Certifying the spin gap of a C₁₁H₁₁ radical with one hexagon in the Pariser–Parr–Pople model

The molecule is C₁₁H₁₁, with the SMILES [CH2]c1ccc(C=CC=C)cc1. Its 11 carbons, numbered in that order, have one π orbital each, and the 11 bonds are 1–2–…–9, 10–11, 2–11 and 5–10. The Hamiltonian is H = −t Σ hᵢⱼ + U Σ nᵢ↑nᵢ↓ + Σ Vᵢⱼ(nᵢ − 1)(nⱼ − 1), where hᵢⱼ = Σσ (c†ᵢσ cⱼσ + h.c.) hops along a bond. Here t = 2.4 eV and U = 11.13 eV. The geometry is idealized as flat, with bonds of 1.4 Å, regular rings, radial bonds from the rings and 120° angles in the chains; 10–5–6–7, 5–6–7–8 and 6–7–8–9 are trans. The last sum has each pair of atoms once. At r Å apart, Vᵢⱼ is the Mataga–Nishimoto form U/(1 + Ur/14.4) rounded to 0.01 eV, which at the shortest distances gives 5.35 eV at 1.40 Å, 3.87 eV at 2.425 Å and 3.52 eV at 2.80 Å.

For 11 π electrons in this finite lattice model, E(S) is the lowest energy with total spin S. Which spin lies lowest, and by how much?

Bounds are rounded outwards (lower ones down, upper ones up). Gaps and percentages come from the rounded numbers.

The Hückel levels are ±5.294, ±4.157, ±3.210, ±2.400, ±1.409 and 0 eV, so 11 free electrons leave an open shell, with one in the orbital at 0 eV. That level is spanned by 2|1⟩ − |3⟩ + |5⟩ − |7⟩ + |9⟩ − |11⟩. Atoms 1, 3, 5, 7, 9 and 11 form one sublattice, against five in the other, so Ovchinnikov's rule suggests S = 1/2. The table has the first four of the six possible spins.

S | multiplets | free electrons | E(S) ≤ (Lanczos vector)
1/2 | 104,544 | −32.94 | −19.932
3/2 | 81,675 | −30.12 | −18.188
5/2 | 24,200 | −25.32 | −15.329
7/2 | 2,904 | −18.90 | −11.134

The trial states suggest Δ = E(3/2) − E(1/2) ≈ 1.744 eV, but a positive lower bound on Δ needs a lower bound on E(3/2) above −19.932 eV. We minimize ⟨H⟩ over moments for which ⟨A†B⟩ is a positive semidefinite matrix, and verify the dual solution in interval arithmetic. The sector enters as ⟨A†Z⟩ = 0 for Z = Σnᵢ − 11 and the total Sᶻ − S and S⁺, which annihilate a multiplet's top state. Moments are averaged over particle–hole conjugation. Rung 0 draws A and B from 1, cᵢσ, nᵢ, nᵢ↑nᵢ↓, cᵢ↑cᵢ↓ and the spins Sᵢ, and each later rung adds a family, all together with adjoints, spin-rotated images and i ↔ j.

rung | added | moments | seconds | E(1/2) ≥ | E(3/2) ≥ | Δ ≥ | Δ ≤
0 | – | 462 and 462 | 0.7 | −32.941 | −30.123 | −10.191 | 14.753
1 | nᵢ↓cᵢ↑ on the 11 atoms | 627 and 627 | 1.1 | −23.115 | −21.333 | −1.401 | 4.927
2 | c†ᵢσ cⱼσ′ and cᵢσ cⱼσ′ on the 11 bonds | 1552 and 1552 | 10 | −21.409 | −19.603 | 0.329 | 3.221
3 | Sᶻᵢcⱼ↑ + S⁻ᵢcⱼ↓ on the 11 bonds | 2116 and 2116 | 22 | −20.782 | −19.101 | 0.831 | 2.594
4 | nᵢcⱼ↑ on the 11 bonds | 3029 and 3029 | 54 | −20.625 | −18.908 | 1.024 | 2.437
5 | c†ⱼ↓cᵢ↑cᵢ↓ on the 11 bonds | 4278 and 4278 | 125 | −20.507 | −18.809 | 1.123 | 2.319

Rung 2 is the first to prove Δ > 0, and the last bracket is 69% as wide as the expected gap. For the other spins, rung 1 without the condition on S⁺ gives E(S) ≥ −17.999 eV for all S ≥ 5/2. So the ground state is a doublet, as the sublattice count suggested, and these bounds put every other spin at least 1.123 eV higher. The differences of each rung's two lower bounds, 1.782, 1.806, 1.681, 1.717 and 1.698 eV from rung 1 on, are only estimates. At rung 3, a rotation-invariant mixture with only ⟨S²⟩ ≥ 15/4 has 1013 moments and gives E(3/2) ≥ −20.888 eV, a loss of 1.787 eV. Keeping Sᶻ = 3/2 but dropping the condition on S⁺ gives −19.102 eV, a loss of 0.001 eV.

Some uncertified moments at rung 5, beside the trial states', are:

moment | S = 1/2, optimum | S = 1/2, trial | S = 3/2, optimum | S = 3/2, trial
⟨Sᶻ₁⟩ | 0.265 | 0.331 | 0.375 | 0.395
⟨Sᶻ₂⟩ | −0.038 | −0.072 | −0.002 | −0.016
⟨Sᶻ₃⟩ | 0.070 | 0.102 | 0.090 | 0.067
⟨Sᶻ₄⟩ | −0.021 | −0.054 | 0.086 | 0.060
⟨Sᶻ₅⟩ | 0.061 | 0.090 | 0.028 | 0.006
⟨Sᶻ₆⟩ | −0.021 | −0.051 | 0.234 | 0.304
⟨Sᶻ₇⟩ | 0.069 | 0.074 | 0.138 | 0.140
⟨Sᶻ₈⟩ | −0.019 | −0.030 | 0.049 | 0.043
⟨h₁₂⟩ | 1.082 | 1.064 | 0.867 | 0.843
⟨h₂₃⟩ | 0.986 | 0.987 | 1.057 | 1.075
⟨h₂,₁₁⟩ | 0.986 | 0.985 | 1.057 | 1.074
⟨h₃₄⟩ | 1.305 | 1.300 | 1.144 | 1.202
⟨h₄₅⟩ | 1.028 | 1.064 | 1.013 | 1.054
⟨h₅₆⟩ | 0.911 | 0.789 | 0.952 | 0.875
⟨h₅,₁₀⟩ | 1.026 | 1.059 | 1.012 | 1.052
⟨h₆₇⟩ | 1.320 | 1.415 | 0.820 | 0.673
electrons per orbital at −2.400 | 1.863 | 1.873 | 1.776 | 1.846
electrons per orbital at −1.409 | 1.700 | 1.739 | 1.166 | 1.086
electrons per orbital at 0.000 | 1.000 | 1.000 | 1.000 | 1.000
electrons per orbital at 1.409 | 0.300 | 0.261 | 0.834 | 0.914
electrons per orbital at 2.400 | 0.137 | 0.127 | 0.225 | 0.154

For the plain Hubbard model on the same graph, in units of t, the first rungs give these lower bounds on Δ.

model | E(1/2) ≤ | E(3/2) ≤ | difference | rung 1 | rung 2 | rung 3
Hubbard, U = 1t | −11.253 | −10.302 | 0.951 | 0.775 | 0.796 | 0.873
Hubbard, U = 2t | −9.205 | −8.422 | 0.783 | 0.314 | 0.386 | 0.584
Hubbard, U = 4t | −6.297 | −5.751 | 0.546 | −0.324 | −0.193 | 0.186